Lowest level of a polyomino of 13 squares with free and hard walls

· A B · ·
C D E F G
H I J · ·
K L M · ·

In the union of these 13 unit squares, a particle has the energy ∫|∇ψ|² + ∮αψ², so that ∂ψ/∂n + αψ = 0 on the boundary. Here α = ∞ (hard, ψ = 0) along the left of A and the top of FG; and α = 0 (free, or Neumann) on every other wall. Bound the lowest eigenvalue λ, in the continuum. Where is the coarse lower bound's slack?

Bounds are rounded outwards (lower ones down, upper ones up). Gaps come from the printed bounds.

Along a straight run of squares, the energy per unit probability is at least the lowest level of an interval with the same length and end coefficients.

direction | runs | length | α at the ends | level ≥
along x | AB | 2 | 0, ∞ | 0.616
along x | CDEFG | 5 | 0, 0 | 0
along x | HIJ, KLM | 3 | 0, 0 | 0
along y | ADIL, BEJM | 4 | 0, 0 | 0
along y | CHK | 3 | 0, 0 | 0
along y | F, G | 1 | 0, ∞ | 2.467

No square's two runs are cheaper than C's, so slicing gives only λ ≥ 0.

From above, try a piecewise bilinear ψ with these corner values:

 ·  0  2  3  ·  ·
10  0  5  0  0  0
12 12 10  7  1  0
18 18 17 16  ·  ·
20 20 19 19  ·  ·

Summed over A to M, ∫|∇ψ|² = (96 + 60 + 544 + 496 + 316 + 186 + 4 + 216 + 268 + 412 + 24 + 30 + 40)/6 = 1346/3 and ∫ψ² = (156 + 246 + 2848 + 1876 + 1246 + 228 + 4 + 8208 + 7444 + 5830 + 13008 + 12336 + 11362)/36 = 16198/9. So λ ≤ 2019/8099 ≤ 0.2493.

Hersch's method gives each shared edge its own number p, and adds p∫ψ² over that edge to the energy on one side and −p∫ψ² on the other, which changes nothing in total. Each square then separates into intervals with these Robin coefficients at their ends (α at walls), and λ is at least the lowest square's level. The table gives each interval's two coefficients and its ground state, with rounded constants and coordinates measured within the square, and adds up the exact levels, each rounded down.

square | x ends: ground state | y ends: ground state | level ≥
A | (∞, −0.18): sin(1.45x) | (−1.24, 0): cosh(1.40(1−y)) | 2.093 − 1.962 = 0.131
B | (0.18, 0): cos(0.412(1−x)) | (−0.03, 0): cosh(0.174(1−y)) | 0.169 − 0.031 = 0.138
C | (0, 0.36): cos(0.566x) | (−0.18, 0): cosh(0.437(1−y)) | 0.320 − 0.192 = 0.128
D | (−0.36, 0.05): cosh(0.604(1−x) + 0.083) | (−0.25, 1.24): sin(0.712(1−y) + 0.52) | −0.365 + 0.506 = 0.141
E | (−0.05, 1.52): sin(0.957(1−x) + 0.56) | (−0.64, 0.03): cosh(0.883(1−y) + 0.034) | 0.915 − 0.781 = 0.134
F | (−1.52, 1.39): cosh(1.53(1−x) + 1.5) | (0, ∞): cos(πy/2) | −2.331 + 2.467 = 0.136
G | (−1.39, 0): cosh(1.53(1−x)) | (0, ∞): cos(πy/2) | −2.334 + 2.467 = 0.133
H | (0, 0.08): cos(0.279x) | (−0.1, 0.18): cos(0.246y + 0.39) | 0.077 + 0.060 = 0.137
I | (−0.08, 0.15): cos(0.238x + 0.32) | (−0.14, 0.25): cos(0.269y + 0.48) | 0.056 + 0.072 = 0.128
J | (−0.15, 0): cosh(0.397(1−x)) | (−0.18, 0.64): cos(0.546y + 0.32) | −0.158 + 0.298 = 0.140
K | (0, 0.04): cos(0.199x) | (0, 0.1): cos(0.311y) | 0.039 + 0.096 = 0.135
L | (−0.04, 0.04): exp(−0.04x) | (0, 0.14): cos(0.366y) | −0.002 + 0.133 = 0.131
M | (−0.04, 0): cosh(0.201(1−x)) | (0, 0.18): cos(0.412y) | −0.041 + 0.169 = 0.128

Hence λ ≥ 0.128, set by C, I and M. Subdividing tightens this. Each row below uses the optimal p on its grid for the lower bound, and Rayleigh–Ritz with piecewise biquadratic functions for the upper one. Graded parts grow as 1:3:5:… from both ends.

parts per side | numbers p | functions | lower | upper | gap/upper | time
1 | 17 | 63 | 0.134 | 0.209 | 36% | 8 ms
2 equal | 86 | 231 | 0.150 | 0.200 | 25% | 20 ms
4 graded | 380 | 879 | 0.167 | 0.190 | 12% | 40 ms
8 graded | 1592 | 3423 | 0.1766 | 0.1859 | 5.0% | 0.2 s
16 graded | 6512 | 13503 | 0.1805 | 0.1845 | 2.2% | 0.7 s

With undivided squares, the best p makes all 13 levels equal, and their Lagrange multipliers act as probabilities. On the best trial state the 13 inequalities have a total slack of 0.1845 − 0.134 ≈ 0.051. The shares, uncertified, are:

square | multiplier | trial probability | slack
K | 15.5% | 17.8% | 0.4%
L | 14.5% | 16.6% | 0.3%
M | 13.5% | 15.4% | 0.3%
H | 12.9% | 13.1% | 2.9%
I | 11.2% | 11.3% | 3.8%
J | 9.0% | 9.4% | 3.7%
C | 9.8% | 7.1% | 32.9%
D | 5.9% | 4.4% | 21.6%
E | 3.5% | 2.8% | 12.0%
B | 2.6% | 1.1% | 8.4%
A | 1.1% | 0.6% | 10.9%
F | 0.5% | 0.4% | 2.8%
G | <0.1% | <0.1% | <0.1%